Second-order perturbation theory made rigorous: a lower bound on the ³D° energy of Cs⁴⁹⁺

In Cs⁴⁹⁺, N = 6 electrons move around a fixed nucleus of charge Z = 55. In atomic units their nonrelativistic Hamiltonian is H = Σ h_i + Σ 1/r_ij, with h = −½∇² − Z/r and the second sum over the 15 pairs. We bound E, the lowest energy with total spin S = 1, orbital angular momentum L = 2 and odd parity, in the continuum and not just in a basis set. H conserves those and the z components of S and L, so we fix them all. States and levels of H always mean those of this sector. Working is shown rounded, but the final bounds have been verified in interval arithmetic from the exact integrals. Bounds on E are rounded outwards, and the windows between them come from the printed numbers. Some other working uses unrounded values, so its last digits may not match, and a number printed as zero may only be small.

Shells and pairs
The levels of h are −Z²/2n², which is −1512.5 for the K shell (1s) and −378.125 for the L shell (2s and 2p). Call everything orthogonal to them external, or X. There h ≥ −Z²/18 = −168.1. The lowest occupation of the shells is K²L⁴, with a one-electron energy of −(3/2)Z² = −4537.5. Its only ³D° term comes from the configuration 1s² 2s 2p³. Call it Φ. Here are the hydrogenic pair states ψ, with the mean number of pairs that Φ has in each. The last column is the squared norm of the part of ψ/r₁₂ in which both electrons are external.
pair | number | ⟨r₁₂⟩ | ⟨1/r₁₂⟩ | both external
1s² ¹S | 1 | 0.03977 | 34.38 | 580
1s2s ¹S | 1/2 | 0.1122 | 12.75 | 110
1s2s ³S | 3/2 | 0.1138 | 10.34 | 2.99
1s2p ¹P° | 3/2 | 0.09288 | 14.29 | 57.1
1s2p ³P° | 9/2 | 0.09784 | 12.42 | 13.3
2s² ¹S | 0 | 0.1539 | 8.271 | –
2s2p ¹P° | 1/2 | 0.1223 | 10.53 | 38.8
2s2p ³P° | 5/2 | 0.1619 | 7.305 | 4.82
2p² ¹S | 0 | 0.1242 | 11.92 | –
2p² ³P | 3/2 | 0.1313 | 9.023 | 10.9
2p² ¹D | 3/2 | 0.1284 | 10.18 | 38.8
The pairs 2s² ¹S and 2p² ¹S have the same symmetry. The element between them is 0.03432 for r₁₂.

The upper bound
Summed over the pairs, the repulsion is 34.38 + (1/2)·12.75 + (3/2)·10.34 + (3/2)·14.29 + (9/2)·12.42 + (1/2)·10.53 + (5/2)·7.305 + (3/2)·9.023 + (3/2)·10.18 = 185.9, so the hydrogenic state has the energy −4351.6. With Z − q in place of Z in its orbitals, it has −(3/2)(Z² − q²) + 3.380(Z − q). That is least at q = 1.13, and gives E ≤ −4353.5. Hydrogenic orbitals with the separate charges 54.6 for 1s, 53.4 for 2s and 52.4 for 2p, made orthogonal in order of n, give E ≤ −4354.8.

Floors under the other states
Bazley's inequality says that 1/r₁₂ ≥ Π(Π r₁₂ Π)⁻¹Π for any projector Π on pair states. For each pair we may choose Π according to where the other electrons are, since that commutes with everything that acts on the pair. Take Π to project on the KK, KL or LL pair states, whichever makes the number of K electrons 2. The resulting Hamiltonian conserves the occupation of the shells. With two K electrons, each pair within the K and L shells keeps a repulsion of 1/⟨r₁₂⟩. The exception is 2s² ¹S with 2p² ¹S, whose 2 × 2 matrix has to be inverted. That gives them 6.924 and 8.579, with −1.913 between them. All other pairs keep nothing.

In K²L³X, the K and L electrons must have spin 1/2 or 3/2. Of such terms, 1s² 2s² 2p with 1s² 2p³ ²P° keeps the least repulsion, 25.14 + 8.913 + 3·8.784 + (1/2)·10.77 + (3/2)·10.22 + 6.924 + (1/2)·8.177 + (3/2)·6.175 = 101.4 in 1s² 2s² 2p, likewise 110.9 in 1s² 2p³, and −1.6 between them. The lower eigenvalue of that matrix is 101.1. In the same way, each other occupation that occurs in the sector has a floor under its energy.
occupation | one-electron energy ≥ | lowest term | repulsion kept | floor
K²L³X | −4327.4 | 1s² 2s² 2p with 1s² 2p³ ²P° | 101.1 | −4226.3
K²L²X² | −4117.4 | 1s² 2s² with 1s² 2p² ¹S | 66.9 | −4050.5
KL⁵ | −3403.1 | – | 0 | −3403.1
KL⁴X | −3193.1 | – | 0 | −3193.1
KL³X² | −2983.0 | – | 0 | −2983.0
L⁵X | −2058.7 | – | 0 | −2058.7
L⁴X² | −1848.6 | – | 0 | −1848.6
Of the remaining occupations that symmetry doesn't rule out, K²LX³ has the lowest floor, −3864.5.
Φ itself keeps a repulsion of 147.6, for an energy of −4389.9. So far, then, E ≥ −4390.0.

Treating Φ exactly
We needn't give up any repulsion in Φ. Let μ = ⟨Φ|H|Φ⟩ = −4351.6, and let R = (H − μ)Φ be the residual. Divide the states orthogonal to Φ into parts, such that H is at least the operator that equals μ + g_c on part c, and let w_c be the squared norm of R in that part. For a state aΦ + Σ χ_c, completing the square in each χ_c gives
⟨H − μ + x⟩ ≥ x|a|² + Σ [2 Re(a⟨χ_c|R⟩) + (x + g_c)|χ_c|²] ≥ [x − Σ w_c/(x + g_c)]|a|².
So E ≥ μ − x whenever every x + g_c is positive and x ≥ Σ w_c/(x + g_c). This is the Feshbach–Schur, or Löwdin, bound. Each gap g_c is a floor less μ.

Since Φ is an eigenstate of Σ h_i, R is just the part of (Σ 1/r_ij)Φ that is orthogonal to Φ. Its weight in KL³X² is (1/2)·110 + (3/2)·2.99 + (3/2)·57.1 + (9/2)·13.3 = 205. Its weight in K²L³X can be estimated from the spherical mean Y(r) of the potential that an outer electron feels from the others. The external part of Y times its orbital has a squared norm of ⟨Y²⟩ less the part within K and L, which is 2972 − 2610 = 362 for 2s and 3432 − 3092 = 341 for 2p. That adds up to 1384 over the outer electrons, and with exchange and the other moves it is 1149. Its whole squared norm is the variance σ² = 2382, and the lowest gap is g = 125.3. Temple's inequality would give x = σ²/g = 19.0. Our inequality with a single part needs x(x + 125.3) = 2382, or x = 16.8. But not all of R lies at the lowest floor. With one part for each occupation, x = 9.5:
part | weight w | gap g | w/(x + g)
K²L³X | 1149 | 125.3 | 8.5
K²L²X² | 106 | 301.1 | 0.3
KL⁵ | 56.4 | 948.5 | 0.1
KL⁴X | 267 | 1159 | 0.2
KL³X² | 205 | 1369 | 0.1
L⁵X | 18.9 | 2293 | 0.0
L⁴X² | 580 | 2503 | 0.2

Step 1
We can divide a part further by the hydrogenic shell n of its external electrons, counting the continuum as n = ∞. Beyond shell n, each has h ≥ −Z²/2(n + 1)². At each step we try separating the next shell wherever we can, as far as n = 4 for one external electron and n = 3 for two.

Fixing the angular momentum l of a lone external electron fixes the parity of the others and limits their L, which can rule out their lowest term. In each part of K²L³X that isn't yet divided by l, we try separating the l with the most weight among those that would raise the floor.

The Hamiltonian H′ behind the floors discards D = H − H′ ≥ 0, whose mean in Φ is Δ = 185.9 − 147.6 = 38.3. With P = |Φ⟩⟨Φ|, our bound amounts to dropping (1 − P)D(1 − P). If we drop (1 − τP)D(1 − τP) instead, R is multiplied by τ, and Φ loses (1 − τ)²Δ. Writing s = Σ w_c/(x + g_c), the condition becomes x ≥ (1 − τ)²Δ + τ²s, which at the best τ is x ≥ sΔ/(s + Δ).

Of the seven divisions that we try, we list the best two.
try | x falls by
separate n = 3 in K²L³X | 1.9
separate l = 1 in K²L³X | 0.1
use the discarded repulsion | 1.8
So we separate n = 3 in K²L³X. Then x = 7.6, with:
part | weight w | gap g | w/(x + g)
K²L³X with n = 3 for X | 377 | 125.3 | 2.8
K²L³X with n ≥ 4 for X | 772 | 198.8 | 3.7

Step 2
The floors don't need any repulsion in Φ. So where Π would put a pair's electron back in the L shell to make K²L⁴, we can instead project on pairs with that electron in shell n = 3. The largest eigenvalue of r₁₂ is under 13.62/Z with a K partner and 16.81/Z with an L partner, so that shell's floor in K²L³X rises by 55(2/13.62 + 3/16.81) = 17.9. But Φ then keeps only its KK repulsion, so Δ grows to 160.8.

Of the eight divisions that we try, we list the best one.
try | x falls by
separate n = 4 in K²L³X | 0.4
let the n = 3 electron of K²L³X feel the repulsion | 0.3
use the discarded repulsion | 1.2
So we use the discarded repulsion. Then x = 6.4, with s = 7.6.

Step 3
Of the eight divisions that we try, we list the best three.
try | x falls by
separate l = 1 in K²L³X with n = 3 for X | 0.0
separate n = 4 in K²L³X | 0.3
separate n = 3 in K²L²X² | 0.1
let the n = 3 electron of K²L³X feel the repulsion | −0.6
So we separate n = 4 in K²L³X. Then x = 6.1, with:
part | weight w | gap g | w/(x + g)
K²L³X with n = 4 for X | 107 | 198.8 | 0.5
K²L³X with n ≥ 5 for X | 665 | 232.9 | 2.8

Step 4
Of the eight divisions that we try, we list the best three.
try | x falls by
separate l = 1 in K²L³X with n = 3 for X | 0.0
separate l = 1 in K²L³X with n ≥ 5 for X | 0.0
separate n = 3 in K²L²X² | 0.1
let the n = 3 electron of K²L³X feel the repulsion | −0.5
We keep a try only if it lowers x by at least 0.2, before rounding. Here none does, so we stop.

The proof
Take x = 6.1. The lowest gap of any state is 125.3, so every x + g_c is positive, and Σ w_c/(x + g_c) = 376.60/131.42 + 107.23/204.94 + 665.04/238.98 + 106.08/307.23 + 56.407/954.58 + 267.32/1164.6 + 204.82/1374.7 + 18.907/2299.0 + 579.54/2509.1 = 7.19. With Δ = 38.35, that makes sΔ/(s + Δ) = 6.06 ≤ x. So E ≥ μ − 6.1, with μ ≥ −4351.7.

Result
−4357.8 ≤ E ≤ −4354.8. The window of 3.0 is 1.6% of the hydrogenic state's repulsion, where Bazley's inequality alone left 35.2. For comparison, we try the hydrogenic states of eight other terms, each at its best q. Two come out below our window, and the higher of those is 1s² 2s² 2p² with 1s² 2p⁴ ¹D. It has a repulsion of 3.280Z, so with q = 1.09 its energy is at most −4358.8. That proves that the lowest ³D° state lies at least 1.0 above the lowest ¹D state.